Raising a lower bound a few Pauli strings at a time: 6 electrons in 6 orbitals of [NC···H···CH₂CH₃]⁺ with H1 2.35 Å from C2 and 1.09 Å from C4

The reacting complex [NC···H···CH₂CH₃]⁺, with H1 2.35 Å from C2 and 1.09 Å from C4, in a straight line. Its heavy atoms lie in the xy plane. Bond lengths in Å: C2–N 1.14. We keep 6 electrons in 6 localized RHF/cc-pVDZ orbitals, and freeze the other 24. Filled in the mean field: 1 = σ(C2–H1–C4), 2 = π(C2–N), 3 = πz(C2–N). Empty: 4 = π*(C2–N), 5 = πz*(C2–N), 6 = sp(C2).

We keep only the states in which each of the orbital pairs (1, 6), (2, 4) and (3, 5) holds one up and one down electron. Each electron is then a qubit, which is 0 in the first orbital of its pair and 1 in the second. Qubits 1, 2 and 3 are the pairs' up electrons, and 4, 5 and 6 their down electrons. Leaving out states can only raise the energy, so a lower bound for these qubits is not one for the whole active space. In Pauli strings, with rounded coefficients in millihartree and without its constant or any very small terms, H is defined as the average of this sum and its image under the exchange of qubits 1 ↔ 4, 2 ↔ 5 and 3 ↔ 6:
216 X1 − 721 Z1 + 120 X2 − 435 Z2 + 120 X3 − 436 Z3 + 49 X1X2 − 4 X1Z2 − 44 Z1X2 + 3 Z1Z2 + 49 X1X3 − 4 X1Z3 − 45 Z1X3 + 4 Z1Z3 + 88 X1X4 − 190 X1Z4 + 111 Z1Z4 + 63 X1X5 − 8 X1Z5 − 51 Z1X5 + 7 Z1Z5 + 63 X1X6 − 9 X1Z6 − 51 Z1X6 + 8 Z1Z6 + 222 X2X3 − 7 X2Z3 − 4 Y2Y3 − 7 Z2X3 + 3 Z2Z3 + 160 X2X5 − 9 X2Z5 + 7 Z2Z5 + 257 X2X6 − 8 X2Z6 − 7 Z2X6 + 9 Z2Z6 + 160 X3X6 − 10 X3Z6 + 7 Z3Z6

E₀ is the lowest eigenvalue of this H. Its energy is linear in the moments, the expectation values of Pauli strings. As H is real, we can take the state to be real, so that strings with an odd number of Y's have moment zero. We also average the state over the exchange, so that a string and its image have the same moment. Minimizing ⟨H⟩ over all values of the moments that meet a chosen set of necessary conditions is a semidefinite program, and gives a lower bound (the moment or sum-of-squares hierarchy, or bootstrap).

The conditions that we impose are:
- Box bounds: every moment is within ±1.
- The square O†O has ⟨O†O⟩ ≥ 0 for every real combination O of the operators in a chosen basis, so that their moment matrix ⟨A†B⟩ is positive semidefinite. The basis can hold 1 and any string on one or two qubits, times i if it has an odd number of Y's. Products follow from X² = Y² = Z² = 1, XY = iZ, YZ = iX and ZX = iY. A moment enters the program when it first appears in H or in a condition, so a larger basis can bring new unknowns. So we test a candidate on the known part of its matrix, leaving out the operators whose products with it are new moments.

This H is small enough to diagonalize, so we do that first. To make a trial state, we take the main kets of the exact lowest state, and optimize and round their amplitudes. This trial state, which we don't normalize, gives an upper bound. Its kets give the qubits in order, with Z = 1 on 0 and Z = −1 on 1.
ψ = 200|000000⟩ − 29|010010⟩ − 29|001001⟩ − 19|001010⟩ − 19|010001⟩ − 13|100100⟩ − 11|011000⟩ − 11|000011⟩ + 9|011011⟩ + 5|100000⟩ + 5|000100⟩ − 4|010100⟩ − 4|001100⟩ − 4|100010⟩ − 4|100001⟩ − 2|110000⟩ − 2|101000⟩ − 2|000110⟩ + 2|110110⟩ − 2|000101⟩ + 2|101101⟩ + |110100⟩ + |111010⟩ + |101110⟩ + |011110⟩ + |111001⟩ + |110101⟩ + |011101⟩ + |110011⟩ + |101011⟩ + |010111⟩ + |001111⟩
Its energy is U ≈ −1525.098, and its correlation energy, counted from its first ket, is 92. By the gap we mean U minus the lower bound, and by a gain or loss a rise or fall of the lower bound. We also use E₀ to judge our progress and decide when to stop.

We start with these operators in the basis:
Basis: 1, X1, Z1, X2, Z2, X3, Z3, X4, Z4, X5, Z5, X6, Z6
The bound is then −1935.

At each step we look for single operators or small groups that would rule out the current minimizer, and shortlist them, mainly by cheap estimates that use ψ. We try each candidate by solving again, and keep the one that raises the bound most per operator. Those that we show or work through are picked afterwards: the winner, and a sample that favours large gains and violations. Choices are made before rounding, and ties or very near ties are broken arbitrarily. Gains, losses and computed bounds follow from the rounded gaps, so a very small gain or loss shows as zero. Moments, matrix entries, weights and other diagnostics are each rounded from unrounded values, so they can disagree in the last digits, or show as zero when small. Numbers are computed in floating point unless they are called proved. Proved bounds are rounded outwards, and the windows between them come from the printed numbers, as do percentages. By the minimizer we mean the optimal moments, taken near their analytic centre if they aren't unique.

The dual solution is a certificate: it writes ⟨H⟩ as the bound plus nonnegative terms, such as weighted squares. A term's slack is its value in ψ, so the slacks add up to the gap and show where the bound, or ψ, falls short. In a tight certificate, an operator's square can therefore have a large weight only if the operator nearly annihilates ψ. A certificate's split into squares isn't unique, so squares that we quote in different places can come from different splits. If a square averages to −v at the minimizer, forcing it up to zero should raise the bound by about kv²/2, where k is its stiffness. A new operator often gains more than that, since it allows other squares too. One extra solve gives the stiffness of every square: 1/k = gᵀ(∇²Φ)⁻¹g, where g is the gradient of that average with respect to the independent moments, and Φ = −μ Σ log det is the interior-point solver's barrier, summed over the blocks and scalar inequalities, at the central path's point with μ = gap/200.

Step 1. The gap is 410. We try 34 candidates, and show 13.
Terms with most slack, taking at most one from each block: the square of X3 + X6 + X2 + X5 + … with weight 70 has 157.
(a) The minimizer has ⟨X2X3⟩ = 1.00 (−0.05 in ψ; coefficient 222 in ⟨H⟩, counting every term with this moment) and ⟨Z2⟩ = 1.00. For O = X2 + 0.7 iY2 − 0.7 X3,
⟨O†O⟩ = 1.98 − 1.4⟨Z2⟩ − 1.4⟨X2X3⟩ = 1.98 − 1.40 − 1.40 = −0.82, against 0.75 in ψ.
Adding iY2 would give the enlarged matrix the lowest eigenvalue −0.55, whose eigenvector's square has stiffness 440, which suggests a gain of 67. It gains 170.
(b) The minimizer has ⟨Y2Y3⟩ = 1 (0.16 in ψ; coefficient −4 in ⟨H⟩) and ⟨Z3⟩ = 1.00. For O = X5 + iY5 − X6 − iY6,
⟨O†O⟩ = 4 − 2⟨Z2⟩ − 2⟨X2X3⟩ − 2⟨Y2Y3⟩ − 2⟨Z3⟩ = 4.00 − 2.00 − 2.00 − 2.00 − 2.00 = −4.00, against 0.06 in ψ.
Adding iY5 and iY6 would give eigenvalue −1.0 and stiffness 54, so we expect 27. They gain 293, and separately they gain 170 and 170.
Gains from other candidates: iY3 → 170; iY5 → 170; iY6 → 170; iZ1Y2 → 123; X1X4 → 61; iY1X4 → 70; iX2Y3 → 45; iY2X3 → 45; iY2Z3 → 115; X3Z6 → 79; iX5Y6 → 45.
We keep iY2. To see why iY2 and X2 go together, note that iY2|000000⟩ = −X2|000000⟩. So this ket of ψ is annihilated by iY2 + X2. Its square averages to 0.13 in ψ, against 1.0 for iY2 alone. The new certificate has iY2 in the square of X2 + 0.89 iY2 + 0.47 X6 + 0.37 X5 + …, with weight 218.

Step 2. The gap is 239.8. We try 29 candidates, and show 10.
The off-diagonal moments that lower the minimizer's energy most, relative to ψ, are ⟨X3X6⟩ = −1.00 (−0.26 in ψ; coefficient 160 in ⟨H⟩), ⟨X1Z4⟩ = 0.49 (0.05 in ψ; coefficient −190 in ⟨H⟩), ⟨X1X4⟩ = −0.87 (−0.13 in ψ; coefficient 88 in ⟨H⟩) and ⟨X1X6⟩ = −0.96 (−0.03 in ψ; coefficient 63 in ⟨H⟩).
The minimizer has ⟨Y2Y3⟩ = 1 (0.16 in ψ; coefficient −4 in ⟨H⟩), ⟨Z1Z2⟩ = 0.89, ⟨Z1Z3⟩ = 0.97 and ⟨X2X3⟩ = 0.28. For O = iZ4Y5 − iZ4Y6 − 0.7 X6 + 0.6 X5,
⟨O†O⟩ = 2.85 − 2⟨Y2Y3⟩ − 1.2⟨Z1Z2⟩ − 1.4⟨Z1Z3⟩ − 0.84⟨X2X3⟩ = 2.85 − 2.00 − 1.07 − 1.36 − 0.24 = −1.82, against 0.18 in ψ.
Adding iZ4Y5 and iZ4Y6 would bring in 4 new moments, and give eigenvalue −0.78 and stiffness 64, so we expect 19. They gain 88.7, and separately they gain 0.5 and 84.9.
Other candidates:
add | lowest eigenvector of the enlarged matrix | eigenvalue −v | eigenvector's square in ψ | k | kv²/2 | gain
iY3 | 0.6 X3 + 0.6 iY3 − 0.4 iY2 − 0.3 X2 + … | −0.80 | 0.061 | 67 | 21 | 123.3
iY5, iY6 | 0.6 X6 + 0.6 iY6 − 0.4 iY5 − 0.3 X5 + … | −0.80 | 0.061 | 67 | 21 | 123.3
iY6 | 0.8 X6 + 0.5 iY6 + 0.2 X3 + 0.2 X1 + … | −0.51 | 0.17 | 480 | 62 | 120.1
X1X4 | 0.5 X1X4 − 0.3 X1 − 0.3 X4 + 0.7 + … | −0.49 | 0.36 | 2500 | 300 | 60.6
iX1Y4 | 0.7 Z4 + 0.5 iX1Y4 + 0.4 X4 − 0.2 + … | −0.54 | 0.31 | 2800 | 408 | 67.9
iY2Z3 | 0.7 X3 − 0.6 iY2Z3 + 0.2 iY2 − 0.2 X2 + … | −0.76 | 0.42 | 27 | 7.8 | 4.0
iX3Y6 | 0.8 Z6 + 0.5 iX3Y6 − 0.1 Z1 − 0.2 + … | −0.54 | 0.13 | 3000 | 437 | 83.1
X3Z6 | 0.7 X3 + 0.5 X6 − 0.5 X3Z6 + … | −0.41 | 0.15 | 5900 | 496 | 82.5
iY4Z6 | 0.7 X4 + 0.5 iY4Z6 + 0.3 X3 + 0.3 X1 + … | −0.48 | 0.26 | 1200 | 138 | 99.6
We keep iY3. Note that iY3|000000⟩ = −X3|000000⟩. So this ket of ψ is annihilated by iY3 + X3. Its square averages to 0.13 in ψ, against 1.0 for iY3 alone. The new certificate has iY3 in the square of X3 + 0.92 iY3 + 0.35 X6 + 0.25 X5 + …, with weight 203.

Step 3. The gap is 116.5. We try 29 candidates, and show 12.
Terms with most slack: the square of X4 + 0.98 X1 − 0.88 Z4 + 1.31 + … with weight 47 has 96.
(a) The minimizer has ⟨X1Z6⟩ = 0.62 (0.04 in ψ; coefficient −9 in ⟨H⟩) and ⟨Z1⟩ = 0.97. For O = X3X4 + 0.8 iX3Y4 + 0.5 iY3,
⟨O†O⟩ = 1.89 − 1.6⟨Z1⟩ − ⟨X1Z6⟩ = 1.89 − 1.55 − 0.62 = −0.28, against 0.27 in ψ.
Adding X3X4 and iX3Y4 would bring in 10 new moments, and give eigenvalue −0.20 and stiffness 110, so we expect 2.2. They gain 2.9, and separately they gain 0.5 and 0.1.
(b) The minimizer has ⟨X1X4⟩ = −0.87 (−0.13 in ψ; coefficient 88 in ⟨H⟩). For O = X1 + 0.7 iY1 + 0.7 X4,
⟨O†O⟩ = 1.98 − 1.4⟨Z1⟩ + 1.4⟨X1X4⟩ = 1.98 − 1.36 − 1.22 = −0.60, against 0.42 in ψ.
Adding iY1 would bring in the new moments ⟨Y1Y2⟩ and ⟨Y1Y3⟩, and give eigenvalue −0.46 and stiffness 450, so we expect 48. It gains 99.1.
Gains from other candidates: iY4 → 99.1; iY1Z2 → 55.6; iX1Y3 and iY1X3 → 2.9; iY1Z3 → 55.6; iX1Y4 → 64.9; X1Z4 → 95.2; iY1X4 → 64.9; Z1X4 → 95.2; X2Z4 and iY2Z4 → 2.5; X4Z6 → 2.3.
We keep iY1. Note that iY1|000000⟩ = −X1|000000⟩. So this ket of ψ is annihilated by iY1 + X1. Its square averages to 0.023 in ψ, against 1.0 for iY1 alone. The new certificate has iY1 in the square of X1 + 0.97 iY1 − 0.57 Z1 + 0.98 + …, with weight 147.

Step 4. The gap is 17.38. We try 29 candidates, and show 12.
Terms with most slack: the square of X1 + 0.97 iY1 − 0.66 Z1 + 1.2 + … with weight 135 has 8.7.
(a) The minimizer has ⟨Z2Z3⟩ = 1.000 (0.89 in ψ) and ⟨X2X5⟩ = −0.29. For O = X2 + iY2Z3 + 0.3 X5,
⟨O†O⟩ = 2.09 − 2⟨Z2Z3⟩ + 0.6⟨X2X5⟩ = 2.090 − 2.000 − 0.174 = −0.084, against 0.16 in ψ.
Adding iY2Z3 would bring in the new moment ⟨Y1Y2Z3⟩, and give eigenvalue −0.069 and stiffness 360, so we expect 0.86. It gains 1.67.
(b) The minimizer has ⟨X1X4⟩ = −0.30 (−0.13 in ψ; coefficient 88 in ⟨H⟩), ⟨Z1Z4⟩ = 0.80 (0.99 in ψ) and ⟨Z1⟩ = 0.947. For O = X1 + 0.5 iY1 − 0.5 X1Z4 + 0.3 X4,
⟨O†O⟩ = 1.59 − 2⟨Z1⟩ + 0.6⟨X1X4⟩ + 0.5⟨Z1Z4⟩ = 1.590 − 1.894 − 0.180 + 0.400 = −0.084, against 0.035 in ψ.
Adding X1Z4 would bring in 8 new moments, and give eigenvalue −0.057 and stiffness 3100, so we expect 5.0. It gains 8.70.
Gains from other candidates: X1X4 → 8.78; X1Z4 and iY1Z4 → 8.93; Z1X4 and iZ1Y4 → 9.28; Z1Z4 → 5.29; Z1Z6 → 0.75; iY2Z4 → 0.73; X2Z5 and iY2Z5 → 1.73; Z2Z6 → 1.14; iY3Z4 → 0.72; Z3Z6 → 1.25.
We keep X1X4. The new certificate has X1X4 in the square of iY1 + 0.96 X1 + 0.2 X1X4 + 1.48 + …, with weight 100, and its cross terms with X1X4 supply 59 of the coefficient 88 of ⟨X1X4⟩ in ⟨H⟩.

Step 5. The gap is 8.60. We try 29 candidates, and show 10.
Terms with most slack: the square of X3 + 0.98 X2 + 0.77 iY3 + 1.26 + … with weight 43 has 3.3.
(a) The minimizer has ⟨Z2Z3⟩ = 1.000 (0.89 in ψ), ⟨Z2⟩ = 0.92, ⟨X2X3⟩ = −0.05 and ⟨Y2Y3⟩ = 0.19. For O = iY3 + 0.9 Z2X3 − 0.6 iY2 − 0.5 X2,
⟨O†O⟩ = 2.42 − 1.8⟨Z2Z3⟩ − 1.2⟨Y2Y3⟩ − 1.08⟨X2X3⟩ − 0.6⟨Z2⟩ = 2.420 − 1.800 − 0.228 + 0.054 − 0.552 = −0.106, against 0.13 in ψ.
Adding Z2X3 would bring in 9 new moments, and give eigenvalue −0.044 and stiffness 900, so we expect 0.87. It gains 0.56.
(b) The minimizer has ⟨X2X5⟩ = −0.29. For O = X2 + iY2Z3 + 0.3 X5,
⟨O†O⟩ = 2.09 − 2⟨Z2Z3⟩ + 0.6⟨X2X5⟩ = 2.090 − 2.000 − 0.174 = −0.084, against 0.16 in ψ.
Adding iY2Z3 would bring in the new moment ⟨Y1Y2Z3⟩, and give eigenvalue −0.069 and stiffness 590, so we expect 1.4. It gains 1.53.
Gains from other candidates: iZ2Y3 → 1.53; X2X5 → 1.01; Z2Z5 → 1.01; X2Z6 and iY2Z6 → 1.01; X3Z5 → 0.44; iY3Z5 → 0.40; Z3Z5 → 0.95; X3Z6 → 1.10.
We keep iY2Z3. The new certificate has iY2Z3 in the square of X3 + 0.94 iY3 + 0.27 X6 − 0.19 iY2Z3 + …, with weight 182.

Step 6. The gap is 7.07. We try 30 candidates, and show 6.
The minimizer has ⟨Y2Y3⟩ = 0.178 (0.160 in ψ; coefficient −4 in ⟨H⟩), ⟨X2X3⟩ = −0.051 and ⟨Z2Z3⟩ = 0.887. For O = X2 − X3 + iY2Z3 − iZ2Y3,
⟨O†O⟩ = 4 − 4⟨X2X3⟩ − 4⟨Z2Z3⟩ − 4⟨Y2Y3⟩ = 4.000 + 0.204 − 3.548 − 0.712 = −0.056, against 0.038 in ψ.
Adding iZ2Y3 would bring in the new moment ⟨Y1Z2Y3⟩, and give eigenvalue −0.021 and stiffness 4700, so we expect 1.0. It gains 1.43.
Gains from other candidates: Z1Z5 → 0.07; X2Z5 → 0.64; Z2Z5 → 0.54; Z3Z6 → 0.45; Z4Z6 → 0.04.
We keep iZ2Y3.

Step 7. The gap is 5.64. We try 29 candidates, and show 9.
Terms with most slack: the square of X3 + 0.93 X2 + 0.9 iY3 + 3.16 + … with weight 5.8 has 3.1.
The minimizer has ⟨Z2Z5⟩ = 0.71 (0.95 in ψ) and ⟨Z2⟩ = 0.925. For O = X2 + iY2 − X2Z5 − iY2Z5,
⟨O†O⟩ = 4 − 8⟨Z2⟩ + 4⟨Z2Z5⟩ = 4.00 − 7.40 + 2.84 = −0.56, against 0.35 in ψ.
Adding X2Z5 and iY2Z5 would bring in 13 new moments, and give eigenvalue −0.14 and stiffness 410, so we expect 4.0. They gain 1.24, and separately they gain 0.62 and 0.20.
Gains from other candidates: iX2Y3 → 0.16; X2Z5 → 0.62; Z2Z5 → 0.52; iX3Y5 → 0.10; iY3X5 → 0.10; X3Z6 → 0.52; Z3Z6 → 0.43; Z4Z5 → 0.03.
We keep X2Z5 and iY2Z5. Note that X2Z5|000000⟩ = X2|000000⟩. So this ket of ψ is annihilated by X2Z5 − X2. Its square averages to 0.13 in ψ, against 1.0 for X2Z5 alone. The new certificate has X2Z5 in the square of X2 + 0.7 iY2 − 0.64 X2Z5 − 0.39 iY2Z5 + …, with weight 21.

Step 8. The gap is 4.40. We try 30 candidates, and show 12.
(a) The minimizer has ⟨X1Z2X4⟩ = −0.43 (−0.12 in ψ; coefficient 0 in ⟨H⟩) and ⟨Z1⟩ = 0.99. For O = X1X4 + 0.9 iX1Y4 + 0.4 Z2,
⟨O†O⟩ = 1.97 − 1.8⟨Z1⟩ + 0.8⟨X1Z2X4⟩ = 1.970 − 1.782 − 0.344 = −0.156, against 0.10 in ψ.
Adding iX1Y4 would bring in 6 new moments, and give eigenvalue −0.21 and stiffness 28, so we expect 0.62. It gains 0.29.
(b) The minimizer has ⟨Z3Z6⟩ = 0.71 (0.95 in ψ), ⟨Z3⟩ = 0.925 and ⟨X3X6⟩ = −0.29. For O = X3 + 0.5 iY3 − 0.5 X3Z6 + 0.3 X6,
⟨O†O⟩ = 1.59 − 2⟨Z3⟩ + 0.6⟨X3X6⟩ + 0.5⟨Z3Z6⟩ = 1.590 − 1.850 − 0.174 + 0.355 = −0.079, against 0.042 in ψ.
Adding X3Z6 would bring in 12 new moments, and give eigenvalue −0.055 and stiffness 3100, so we expect 4.7, except that a gain can't exceed the gap. It gains 0.99.
Gains from other candidates: iY6 → 0.19; iY1Z2, Z1X4 and iY1Z5 → 0.28; iY1X4 → 0.29; iY2Z4 → 0.30; Z2X4 → 0.24; Z2X5 → 0.67; X3Z5 → 0.22; X3X6 → 0.87; Z3X6 and iZ3Y6 → 1.32; Z3Z6 → 0.82.
We keep X3Z6. The new certificate has X3Z6 in the square of X3 + 0.58 iY3 − 0.42 X3Z6 + 0.27 X6 + …, with weight 13.

Step 9. The gap is 3.41. We try 29 candidates, and show 9.
add | eigenvector | −v | in ψ | k | kv²/2 | gain
iY5 | 0.5 X5 + 0.5 iY5 + 0.4 X2Z5 + 0.4 X3Z6 + … | −0.14 | 0.015 | 76 | 0.74 | 0.91
iY6 | 0.5 iY6 + 0.5 X6 + 0.4 X2Z5 + 0.4 X3Z6 + … | −0.060 | 0.020 | 600 | 1.1 | 0.45
iX1Y4 | 0.6 X1X4 + 0.5 iX1Y4 − 0.3 Z4 − 0.4 + … | −0.15 | 0.055 | 230 | 2.6 | 0.42
iY1X4 | 0.6 X1X4 + 0.5 iY1X4 − 0.3 Z1 − 0.4 + … | −0.15 | 0.055 | 230 | 2.6 | 0.42
X2Z3 | 0.6 X2Z3 + 0.4 iY2Z3 + 0.4 X6 + 0.3 X2Z5 + … | −0.080 | 0.045 | 210 | 0.67 | 0.34
X2X6, iX2Y6 | 0.6 X2X6 + 0.5 Z3 + 0.5 iX2Y6 − 0.3 + … | −0.094 | 0.052 | 70 | 0.31 | 0.27
iZ3Y6 | 0.5 X2Z5 + 0.5 iY3 + 0.4 X3Z6 + 0.3 iZ3Y6 + … | −0.019 | 0.031 | 1100 | 0.20 | 0.13
X5Z6 | 0.6 X3 + 0.5 X5Z6 − 0.4 X5 − 0.4 X3Z6 + … | −0.17 | 0.038 | 27 | 0.39 | 0.18
iY5Z6 | 0.6 X3Z6 + 0.5 X5 − 0.4 X3 + 0.4 iY5Z6 + … | −0.079 | 0.040 | 91 | 0.28 | 0.13
We keep iY5. Note that iY5|000000⟩ = −X5|000000⟩. So this ket of ψ is annihilated by iY5 + X5. Its square averages to 0.13 in ψ, against 1.0 for iY5 alone. The new certificate has iY5 in the square of X5 + 0.81 iY5 + 0.39 iY2 + 0.36 X2 + …, with weight 158.

Step 10. The gap is 2.495. We try 29 candidates, and show 9.
Off the diagonal, the energy is lowered most by ⟨X1X6⟩ = −0.052 (−0.032 in ψ; coefficient 63 in ⟨H⟩), ⟨X3X6⟩ = −0.271 (−0.263 in ψ; coefficient 160 in ⟨H⟩), ⟨X1X4⟩ = −0.139 (−0.125 in ψ; coefficient 88 in ⟨H⟩) and ⟨X1X5⟩ = −0.050 (−0.032 in ψ; coefficient 63 in ⟨H⟩).
add | eigenvector | −v | in ψ | k | kv²/2 | gain
Z1Z3 | 0.7 Z3 − 0.6 Z1Z3 + 0.2 X1X4 − 0.1 + … | −0.060 | 0.037 | 100 | 0.18 | 0.182
iX1Y4 | 0.6 X1X4 + 0.5 iX1Y4 − 0.3 Z4 − 0.4 + … | −0.18 | 0.057 | 310 | 5.0 | 0.521
iY1X4 | 0.6 X1X4 + 0.5 iY1X4 − 0.3 Z1 − 0.4 + … | −0.18 | 0.057 | 320 | 5.2 | 0.519
X1Z6, iY1Z6 | 0.7 X1Z6 + 0.6 iY1Z6 − 0.3 X1 + 0.2 X4 + … | −0.082 | 0.047 | 66 | 0.22 | 0.248
iX2Y6 | 0.5 Z2 + 0.4 X1X4 + 0.2 iX2Y6 − 0.4 + … | −0.022 | 0.15 | 700 | 0.17 | 0.083
iY3X5 | 0.5 Z5 + 0.4 X1X4 + 0.2 iY3X5 − 0.4 + … | −0.022 | 0.15 | 700 | 0.17 | 0.088
iY3Z6 | 0.5 iY3Z6 − 0.5 iY2 + 0.4 X3Z6 + 0.3 iY3 + … | −0.044 | 0.038 | 150 | 0.15 | 0.106
iZ3Y6 | 0.5 iY5 − 0.5 iZ3Y6 + 0.4 X2Z5 + 0.4 X5 + … | −0.067 | 0.0068 | 110 | 0.25 | 0.231
X4Z6 | 0.5 X4Z6 + 0.4 X3 − 0.4 X4 + 0.4 X1 + … | −0.19 | 0.047 | 6.6 | 0.12 | 0.260
We keep iX1Y4.

Step 11. The gap is 1.974. We try 29 candidates, and show 7.
Terms with most slack: the square of X3 + 0.9 iY3 + 0.48 X5 + 0.47 X2 + … with weight 168 has 0.8.
add | eigenvector | −v | in ψ | k | kv²/2 | gain
iY1X4 | 0.8 X1X4 + 0.4 iY1X4 + 0.4 iX1Y4 − 0.1 X3Z6 + … | −0.0039 | 0.0059 | 600 | 0.005 | 0.019
Z1Z4 | 0.5 Z4 − 0.5 Z1Z4 + 0.5 Z1 − 0.5 + … | −0.0084 | 0.00026 | 12000 | 0.42 | 0.405
X2Z3, X2Z6, iY2Z6 | 0.5 iY2Z6 + 0.4 X2Z6 − 0.4 X3 − 0.4 X2Z3 + … | −0.11 | 0.003 | 45 | 0.27 | 0.414
X2Z6 | 0.5 iZ2Y3 − 0.5 iY2Z5 − 0.5 X2Z6 − 0.3 X2 + … | −0.023 | 0.024 | 260 | 0.069 | 0.184
Z3X6 | 0.6 X1 + 0.5 iY1 + 0.5 Z3X6 − 0.4 X6 + … | −0.083 | 0.015 | 15 | 0.052 | 0.285
X4Z6 | 0.6 X3 + 0.5 X4Z6 − 0.5 X3Z6 − 0.4 X4 + … | −0.13 | 0.049 | 4.9 | 0.041 | 0.043
iY4Z6 | 0.5 X3Z6 + 0.5 X4 − 0.5 X3 + 0.4 iY4Z6 + … | −0.053 | 0.046 | 15 | 0.021 | 0.014
We keep Z1Z4.

In tables, O combines the new operators, and perhaps some already in the basis, so that its square has a negative average at the minimizer.

Steps 12 to 16, showing only what we keep:
step | gap | add | O | ⟨O†O⟩ | in ψ | gain
12 | 1.569 | Z3X6 | X1 + 0.9 iY1 + 0.7 Z3X6 − 0.6 X6 | −0.14 | 0.086 | 0.279
13 | 1.290 | iZ3Y6 | iY5 − iZ3Y6 − 0.9 Z3X6 + 0.8 X5 − 0.4 iY3 | −0.23 | 0.017 | 0.348
14 | 0.942 | iY2Z4 | (no short one found with round coefficients and a sizeable violation) | – | – | 0.143
15 | 0.799 | iZ3Y5 | (no short one found with round coefficients and a sizeable violation) | – | – | 0.126
16 | 0.673 | iZ1Y4 | X4 + iZ1Y4 − 0.7 iY2Z4 − 0.7 X2Z5 − 0.1 Z3X6 | −0.026 | 0.032 | 0.130

With 17 operators added, the bound is −1525.641 and the gap is 0.543. We stop here, because little is left to gain in this way.

Putting every allowed operator into the basis would leave a gap of 0.349.

To see which of the first 15 choices still matter, we take each out of the final basis in turn:
operators | gain when added | loss if removed now
iY2 | 170 | 0.934
iY3 | 123.3 | 4.94
iY1 | 99.1 | 1.082
X1X4 | 8.78 | 0.007
iY2Z3 | 1.53 | 0.352
iZ2Y3 | 1.43 | 0.077
X2Z5, iY2Z5 | 1.24 | 1.560
X3Z6 | 0.99 | 0.449
iY5 | 0.91 | 0.737
iX1Y4 | 0.521 | 0.083
Z1Z4 | 0.405 | 0.484
Z3X6 | 0.279 | 0.053
iZ3Y6 | 0.348 | 0.475
iY2Z4 | 0.143 | 0.142
iZ3Y5 | 0.126 | 0.131

A cheaper search takes the candidate with the highest score per operator at each step, without trying the others. Let −v be the lowest eigenvalue that the candidate's block would have at the minimizer, and s the average in ψ of that eigenvector's square. From the same start, each score picks up to 13 operators, and stops sooner if it finds no candidate that fits. These are its picks, and the gap after each:
By the violation v: iX2Y3 → 365; iY2X5 → 313; iX1Y4 → 248.2; iY3 → 94.5; iX1Y5 → 83.0; iY1Z4 → 48.3; iZ1Y4 → 38.0; iX2Y5 → 33.4; Z3Z6 → 31.9; iY5 → 6.92; Z2Z6 → 6.67; Z2Z5 → 6.28; iY2X3 → 6.20.
By the relative violation v/(v + s): iX3Y6 → 331; iY3X6 → 331; iY2X6 → 284.7; iY2X5 → 252.7; iX2Y6 → 171.7; iX2Y5 → 161.6; iX5Y6 → 136.2; Y5Y6 → 132.1; X1Z4 → 75.3; Z1X2 → 72.2; X2X5 → 71.2; iY3Z4 → 61.2; Z1Z5 → 61.1.
By their product v²/(v + s): iX2Y3 and iY2X3 → 363; iX2Y5 → 312; iY2X5 → 269.0; iX3Y6 → 204.1; iY3X6 → 175.7; iY1 → 58.6; Z1X2 → 58.2; Z1X3 → 57.5; iY2X6 → 19.35; Z1Z4 → 17.48; Z1X6 → 17.07; Z1X5 → 13.52.
The search above left 1.290 after 13 operators.

The sum-of-squares certificate for the conditions that we chose, rounded to rational numbers and verified in exact arithmetic, proves E₀ ≥ −1525.642. These are some of its main squares:
weight | operator | slack
234 | X3 + 0.73 iY3 + 0.46 X5 + 0.36 X2 + … | 0.17
206 | X1 + 0.99 iY1 − 0.4 Z4 + 0.5 + … | 0.18
148 | X5 + 0.87 iY5 − 0.34 iY2Z5 + 0.2 X2 + … | 0.08
21 | Z1Z4 − 0.95 Z1 − 0.93 Z4 + 0.84 + … | 0.03
20 | iY2 − 0.86 iY3 − 0.51 X3Z6 − 0.45 iY2Z3 + … | 0.04
7.5 | X2Z5 + 0.68 iY2Z5 + 0.32 X3Z6 + 0.32 iY5 + … | 0.02

With the trial state, we have proved −1525.642 ≤ E₀ ≤ −1525.098, a window of 0.544, or 0.59% of ψ's correlation energy. Our earlier diagonalization gave E₀ ≈ −1525.447, so the lower bound is off by 0.195 and the upper by 0.349.